Onsager's bound for 21 ions in a round harmonic trap

21 classical point ions move in three dimensions: 6 of kind A (charge q = 1, stiffness s = 1) and 15 of kind B (charge q = 1, stiffness s = 4). A pair at distance r has the energy qq′/r, and the trap gives each particle qsρ²/2, where ρ is its distance from the centre. Enclose the lowest energy E₀.

Bounds are rounded outwards (lower ones down, upper ones up). Percentage gaps come from the printed bounds.

Onsager's idea is to smear each charge over a ball of radius a. By Newton's theorem that can only lower the repulsions, and it adds the self-energy 3q²/(5a). The result is a charged fluid, whose energy is convex in its density, so it can't lie below the fluid's equilibrium.

The fluid. A layer that encloses the charge y balances at ρ³ = y/s, and adds (3/2)(sy²)^(1/3) per unit charge, whose integral is 0.9(sy⁵)^(1/3). Stiffer kinds lie inside, with empty gaps between them.
kind | y | ρ | energy
B | 0 to 15 | 0 to 1.554 | 130.34
A | 15 to 21 | 2.466 to 2.759 | 61.75
The total is 192.09.

Smearing also raises a particle's trap energy by (3/10)qsa². The two costs are least at a³ = q/s, when the ball has the fluid's density, and then total 0.9q²/a. The table uses the unrounded a.
kind | a | cost each | cost in all
A | 1 | 0.9 | 5.40
B | 0.63 | 1.42866 | 21.43
Subtracting 26.83 gives E₀ ≥ 165.26.

The best of 300 numerical descents gives 165.26 ≤ E₀ ≤ 168.12. Its particles lie at these ρ:
kind | fluid | crystal | 2a | median distance to the nearest particle of any kind
A | 2.47–2.76 | 6 at 2.54 | 2.00 | 1.66
B | 0.00–1.55 | 1 at 0.00, 14 at 1.12–1.15 | 1.26 | 1.01

Overlapping balls account for 1.5% of the gap (uncertified, from unrounded values): 48 BB pairs within 1.26, the closest at 1.01. The rest is the smeared crystal's energy above the fluid's. Relative to the correlation energy, 23.97, by which the crystal undercuts the 192.09 of the fluid, the gap is 12%. Other shapes, each at its best size, do no better:
smearing | lower bound | gap
hollow spheres | 163.92 | 18%
Gaussian clouds | 164.35 | 16%
balls of one radius, 0.683 | 164.40 | 16%

By the virial theorem the trap holds a third of E₀, so in any ground state its energy is between 55.08 and 56.04.